Cutting a C₂₂H₁₆ hydrocarbon with four hexagons into fragments: lower bounds in the Hubbard model

The molecule is C₂₂H₁₆, with the SMILES C=Cc1cccc2c1c(C=C)cc1cc3ccccc3cc12. Its 22 carbons, numbered in that order, have one π orbital each, and the 25 bonds are 1–2–…–11, 12–13–…–22, 3–8, 7–22, 9–12, 13–22 and 15–20. The Hamiltonian is H = −t Σ hᵢⱼ + U Σ nᵢ↑nᵢ↓, where hᵢⱼ = Σσ (c†ᵢσ cⱼσ + h.c.) hops along a bond. Here t = 1 and U = 3, so energies are in units of t.

We bound E₀, the lowest energy of this finite lattice model with 22 π electrons, using interacting pieces of at most six atoms.

Bounds are rounded outwards (lower ones down, upper ones up), unless marked “about”. Gaps and percentages come from the printed numbers.

From above, the best determinant found, which breaks spin symmetry with |n↑ − n↓| up to 0.77, gives −14.515 and a matrix-product state of bond dimension 300 gives E₀ ≤ −16.928, with a hopping energy of −26.6. For a lower bound, put xᵢ = nᵢ − 1 and qᵢ = xᵢ²/2. Since Σxᵢ = 0, the on-site terms equal 3Σqᵢ. If H is cut into pieces, E₀ is at least the sum of their lowest eigenvalues, each taken over all electron numbers N and spins S (Anderson's bound).

Start with the bonds. Each term is shared equally among those of the 25 pieces that contain it. Like pieces share a row.

piece | how many | N, S | energy ≥
−h₁₂ + 3q₁ + (3/2)q₂ | 2 | 2, 0 | −1.1697
−h₂₃ + (3/2)q₂ + q₃ | 12 | 2, 0 | −1.4704
−h₃₈ + q₃ + q₈ | 6 | 2, 0 | −1.5616
−h₄₅ + (3/2)(q₄ + q₅) | 5 | 2, 0 | −1.3861

So E₀ ≥ −2×1.1697 − 12×1.4704 − 6×1.5616 − 5×1.3861 = −36.2843. The pieces' ground states disagree: ⟨q₂⟩ is 0.127 in {1, 2} but 0.175 in {2, 3} (the trial state has 0.128). Moving a little of a term to the piece where it contributes the higher energy raises the sum.

The next table tunes the shares, then adds a free-electron piece that spans the whole graph (its minimum is −Σ|one-electron levels|), and then lets overlapping pieces trade terms Sᵢ·Sⱼ, xᵢxⱼ and longer hops that cancel in the sum. A piece that lies inside a larger one is dropped. A linking piece is a bond that those rings miss, with its neighbours if that makes at most six.

pieces | how many | atoms in each | equal | tuned | free piece | trades | gap/hopping energy | seconds
bonds | 25 | 2 | −36.29 | −36.16 | −25.74 | −25.74 | 33% | 5.5
stars (an atom and its neighbours) | 20 | 3–4 | −22.05 | −19.70 | −19.70 | −19.61 | 10% | 7.5
connected triples | 36 | 3 | −24.56 | −22.65 | −21.45 | −21.38 | 17% | 20
hexagons with linking pieces | 6 | 5–6 | −20.73 | −20.32 | −19.81 | −19.55 | 9.9% | 14
connected sets of four | 61 | 4 | −24.62 | −19.49 | −19.49 | −18.90 | 7.4% | 96
bonds with all their neighbours | 23 | 4–6 | −21.98 | −19.07 | −19.07 | −18.21 | 4.8% | 90

For the bonds with all their neighbours, the three steps remove 58%, 0% and 17% of the equal shares' gap. The connected sets of four end above the hexagons with linking pieces, although the latter have up to six atoms. Without the free piece, the tuned bonds do worse than simply dropping U, which gives about −29.99.

Here is a whole certificate on the hexagons with linking pieces, with the shares from the column “free piece” rounded. A piece's slack is its mean in the trial state less its bound.

piece | copies | N, S | energy ≥ | slack
−h₁₂ − 0.9h₂₃ − 0.4h₃₄ − 0.6h₃₈ + 3(q₁ + q₂ + q₃) − 0.2q₄ + 0.9q₈ | 1 | 4, 0 or 6, 0 | −2.127 | 0.230
−0.5h₃₄ − 0.1h₃₈ − (h₄₅ + h₅₆) − 0.7h₆₇ − 0.2h₇₈ + 3.2q₄ + 3(q₅ + q₆) + 1.8q₇ + 0.5q₈ | 1 | 6, 0 | −2.473 | 0.226
−0.3(h₇₈ + h₁₃,₂₂) − 0.4h₇,₂₂ − 0.2h₈₉ − 0.5h₉,₁₂ − 0.7h₁₂,₁₃ + 1.2q₇ + 0.9q₈ + 0.3q₉ + 3.1q₁₂ + 1.8q₁₃ + 1.5q₂₂ | 1 | 6, 0 | −1.623 | 0.664
−0.5h₈₉ − 0.9h₉,₁₀ − 0.4h₉,₁₂ − h₁₀,₁₁ + 0.7q₈ + 2.7q₉ + 3(q₁₀ + q₁₁) − 0.1q₁₂ | 1 | 5, 1/2 | −2.026 | 0.186
−0.6(h₁₃,₁₄ + h₁₄,₁₅ + h₂₀,₂₁ + h₂₁,₂₂) − 0.3(h₁₃,₂₂ + h₁₅,₂₀) + 1.2q₁₃ + 3(q₁₄ + q₂₁) + 1.3(q₁₅ + q₂₀) + 1.5q₂₂ | 1 | 6, 0 | −1.962 | 0.518
−0.7(h₁₅,₁₆ + h₁₉,₂₀) − 0.3h₁₅,₂₀ − (h₁₆,₁₇ + h₁₇,₁₈) − 0.9h₁₈,₁₉ + 1.7(q₁₅ + q₂₀) + 3(q₁₆ + q₁₇ + q₁₈ + q₁₉) | 1 | 6, 0 | −3.216 | 0.391
−0.1(h₂₃ + h₃₄ + h₉,₁₀ + h₉,₁₂ + h₁₈,₁₉) − 0.3(h₃₈ + h₆₇ + h₈₉ + h₁₂,₁₃ + h₁₅,₁₆ + h₁₉,₂₀) − 0.5h₇₈ − 0.6h₇,₂₂ − 0.4(h₁₃,₁₄ + h₁₃,₂₂ + h₁₄,₁₅ + h₁₅,₂₀ + h₂₀,₂₁ + h₂₁,₂₂) | 1 | free | −6.455 | 0.739

So E₀ ≥ −2.127 − 2.473 − 1.623 − 2.026 − 1.962 − 3.216 − 6.455 = −19.882. The slacks add up to 2.954, which is this certificate's gap, and 25% of that lies in the free piece. The best entry in the table of all the cuts gives −18.21 ≤ E₀ ≤ −16.928.